The order of levels in a quadratic-plus-quartic potential in two dimensions

(a) A particle in two dimensions has H = −∇² + V with V = r⁴ + 2r² (ħ²/2m = 1). Let E(n, ℓ) be the level with n radial nodes and angular momentum ℓ ≥ 0. Place E(1, 0) among the nodeless levels E(0, ℓ).
(b) Place E(1, 1) among the nodeless levels E(0, ℓ). The rest is as in (a).
(c) Place E(1, 2) among the nodeless levels E(0, ℓ). The rest is as in (a).

Bounds are rounded outwards (lower ones down, upper ones up). Percentages come from the rounded numbers as printed.

(a) Sector ℓ = 0. Here ∇²ψ = ψ″ + ψ′/r, with weight r. The harmonic potential V₀ = 81r²/16 has levels eₙ = (9/4)(4n + 2). Since
  V − V₀ + 19/8 = r⁴ − 49r²/16 + 19/8 = (r² − 49/32)² + 31/1024 ≥ 0
min–max gives E(1, 0) ≥ 27/2 − 19/8 = 89/8.

Take φ = e^(−7r²/6) and the orthogonal χ = (r² − 3/7)φ. Matrix elements are taken as (g, Hh) = ∫(g′h′ + Vgh). Averaging over the normalized φ², ⟨rⁿ⁺²⟩/⟨rⁿ⟩ = 3(n + 2)/14, so ⟨r²⟩ = 3/7, ⟨r⁴⟩ = 18/49, ⟨r⁶⟩ = 162/343 and ⟨r⁸⟩ = 1944/2401. Then
  (φ, Hφ) = ⟨r⁴ + 67r²/9⟩ = 18/49 + 67/21 = 523/147
  (φ, Hχ) = ⟨r⁶ + 442r⁴/63 − 55r²/7⟩ = 162/343 + 884/343 − 165/49 = −109/343
  (χ, Hχ) = ⟨r⁸ + 415r⁶/63 − 761r⁴/49 + 459r²/49⟩ = 1944/2401 + 7470/2401 − 13698/2401 + 1377/343 = 765/343
  ‖χ‖² = ⟨r⁴ − 6r²/7 + 9/49⟩ = 18/49 − 18/49 + 9/49 = 9/49
The Ritz values solve (E − 523/147)(E − 85/7) = 11881/21609, so E(0, 0) ≤ 1154/147 − √((631/147)² + 11881/21609) < 3.50 and E(1, 0) ≤ 1154/147 + √((631/147)² + 11881/21609) < 12.21.

Sector ℓ = 1, where ψ = rf(r) times a harmonic and the weight is r³. The state f = e^(−ar²/2) has ⟨rⁿ⁺²⟩/⟨rⁿ⟩ = (n + 4)/(2a), and kinetic energy 2a. So ⟨H⟩ = 2a + 6/a² + 4/a, which has a minimum near a = 2.18, and a = 2 gives E(0, 1) ≤ 4 + 3/2 + 2 = 15/2 = 7.5.

Sector ℓ = 3, where ψ = r³f(r) times a harmonic and the weight is r⁷. Here H ≥ inf U with U = V + div W − W² and div W = W′ + 7W/r. For W = 5r/2,
  div W = 20 and W² = 25r²/4
  U = r⁴ − 17r²/4 + 20
  U − 991/64 = r⁴ − 17r²/4 + 289/64 = (r² − 17/8)² ≥ 0
so E(0, 3) ≥ 991/64 > 15.48.

So E(0, 1) < E(1, 0) < E(0, 3), with 11.12 ≤ E(1, 0) ≤ 12.21, a width of 13% of its numerical height above E(0, 0). These bounds don't place E(0, 2). Numerically (uncertified), E(1, 0) ≈ 12.152, E(0, 0) ≈ 3.487, E(0, 1) ≈ 7.432, E(0, 2) ≈ 11.740 and E(0, 3) ≈ 16.351.

(b) Sector ℓ = 1. Writing ψ = re^(iθ)f(r) makes f a radial function in 4 dimensions, with ∇²f = f″ + 3f′/r and weight r³. The harmonic potential V₀ = 49r²/9 has levels eₙ = (7/3)(4n + 4). Since
  V − V₀ + 3 = r⁴ − 31r²/9 + 3 = (r² − 31/18)² + 11/324 ≥ 0
min–max gives E(1, 1) ≥ 56/3 − 3 = 47/3.

Take φ = e^(−5r²/4) and the orthogonal χ = (r² − 4/5)φ. Averaging over the normalized φ², ⟨rⁿ⁺²⟩/⟨rⁿ⟩ = (n + 4)/5, so ⟨r²⟩ = 4/5, ⟨r⁴⟩ = 24/25, ⟨r⁶⟩ = 192/125 and ⟨r⁸⟩ = 384/125. Then
  (φ, Hφ) = ⟨r⁴ + 33r²/4⟩ = 24/25 + 33/5 = 189/25
  (φ, Hχ) = ⟨r⁶ + 149r⁴/20 − 58r²/5⟩ = 192/125 + 894/125 − 232/25 = −74/125
  (χ, Hχ) = ⟨r⁸ + 133r⁶/20 − 564r⁴/25 + 432r²/25⟩ = 384/125 + 6384/625 − 13536/625 + 1728/125 = 3408/625
  ‖χ‖² = ⟨r⁴ − 8r²/5 + 16/25⟩ = 24/25 − 32/25 + 16/25 = 8/25
The Ritz values solve (E − 189/25)(E − 426/25) = 1369/1250, so E(0, 1) ≤ 123/10 − √((237/50)² + 1369/1250) < 7.45 and E(1, 1) ≤ 123/10 + √((237/50)² + 1369/1250) < 17.16.

Sector ℓ = 2, where ψ = r²f(r) times a harmonic and the weight is r⁵. The state f = e^(−ar²/2) has ⟨rⁿ⁺²⟩/⟨rⁿ⟩ = (n + 6)/(2a), and kinetic energy 3a. So ⟨H⟩ = 3a + 12/a² + 6/a, which has a minimum near a = 2.33, and a = 5/2 gives E(0, 2) ≤ 15/2 + 48/25 + 12/5 = 591/50 = 11.82.

Sector ℓ = 4, where ψ = r⁴f(r) times a harmonic and the weight is r⁹. Here H ≥ inf U with U = V + div W − W² and div W = W′ + 9W/r. For W = 5r/2,
  div W = 25 and W² = 25r²/4
  U = r⁴ − 17r²/4 + 25
  U − 1311/64 = r⁴ − 17r²/4 + 289/64 = (r² − 17/8)² ≥ 0
so E(0, 4) ≥ 1311/64 > 20.48.

So E(0, 2) < E(1, 1) < E(0, 4), with 15.66 ≤ E(1, 1) ≤ 17.16, a width of 16% of its numerical height above E(0, 1). These bounds don't place E(0, 3). Numerically (uncertified), E(1, 1) ≈ 17.064, E(0, 1) ≈ 7.432, E(0, 2) ≈ 11.740, E(0, 3) ≈ 16.351 and E(0, 4) ≈ 21.229.

(c) Sector ℓ = 2. Writing ψ = r²e^(2iθ)f(r) makes f a radial function in 6 dimensions, with ∇²f = f″ + 5f′/r and weight r⁵. The harmonic potential V₀ = 25r²/4 has levels eₙ = (5/2)(4n + 6). Since
  V − V₀ + 289/64 = r⁴ − 17r²/4 + 289/64 = (r² − 17/8)² ≥ 0
min–max gives E(1, 2) ≥ 25 − 289/64 = 1311/64.

Take φ = e^(−5r²/4) and the orthogonal χ = (r² − 6/5)φ. Averaging over the normalized φ², ⟨rⁿ⁺²⟩/⟨rⁿ⟩ = (n + 6)/5, so ⟨r²⟩ = 6/5, ⟨r⁴⟩ = 48/25, ⟨r⁶⟩ = 96/25 and ⟨r⁸⟩ = 1152/125. Then
  (φ, Hφ) = ⟨r⁴ + 33r²/4⟩ = 48/25 + 99/10 = 591/50
  (φ, Hχ) = ⟨r⁶ + 141r⁴/20 − 149r²/10⟩ = 96/25 + 1692/125 − 447/25 = −63/125
  (χ, Hχ) = ⟨r⁸ + 117r⁶/20 − 709r⁴/25 + 697r²/25⟩ = 1152/125 + 2808/125 − 34032/625 + 4182/125 = 6678/625
  ‖χ‖² = ⟨r⁴ − 12r²/5 + 36/25⟩ = 48/25 − 72/25 + 36/25 = 12/25
The Ritz values solve (E − 591/50)(E − 1113/50) = 1323/2500, so E(0, 2) ≤ 426/25 − √((261/50)² + 1323/2500) < 11.77 and E(1, 2) ≤ 426/25 + √((261/50)² + 1323/2500) < 22.32.

Sector ℓ = 3, where ψ = r³f(r) times a harmonic and the weight is r⁷. The state f = e^(−ar²/2) has ⟨rⁿ⁺²⟩/⟨rⁿ⟩ = (n + 8)/(2a), and kinetic energy 4a. So ⟨H⟩ = 4a + 20/a² + 8/a, which has a minimum near a = 2.46, and a = 5/2 gives E(0, 3) ≤ 10 + 16/5 + 16/5 = 82/5 = 16.4.

Sector ℓ = 5, where ψ = r⁵f(r) times a harmonic and the weight is r¹¹. Here H ≥ inf U with U = V + div W − W² and div W = W′ + 11W/r. For W = 5r/2,
  div W = 30 and W² = 25r²/4
  U = r⁴ − 17r²/4 + 30
  U − 1631/64 = r⁴ − 17r²/4 + 289/64 = (r² − 17/8)² ≥ 0
so E(0, 5) ≥ 1631/64 > 25.48.

So E(0, 3) < E(1, 2) < E(0, 5), with 20.48 ≤ E(1, 2) ≤ 22.32, a width of 18% of its numerical height above E(0, 2). These bounds don't place E(0, 4). Numerically (uncertified), E(1, 2) ≈ 22.178, E(0, 2) ≈ 11.740, E(0, 3) ≈ 16.351, E(0, 4) ≈ 21.229 and E(0, 5) ≈ 26.343.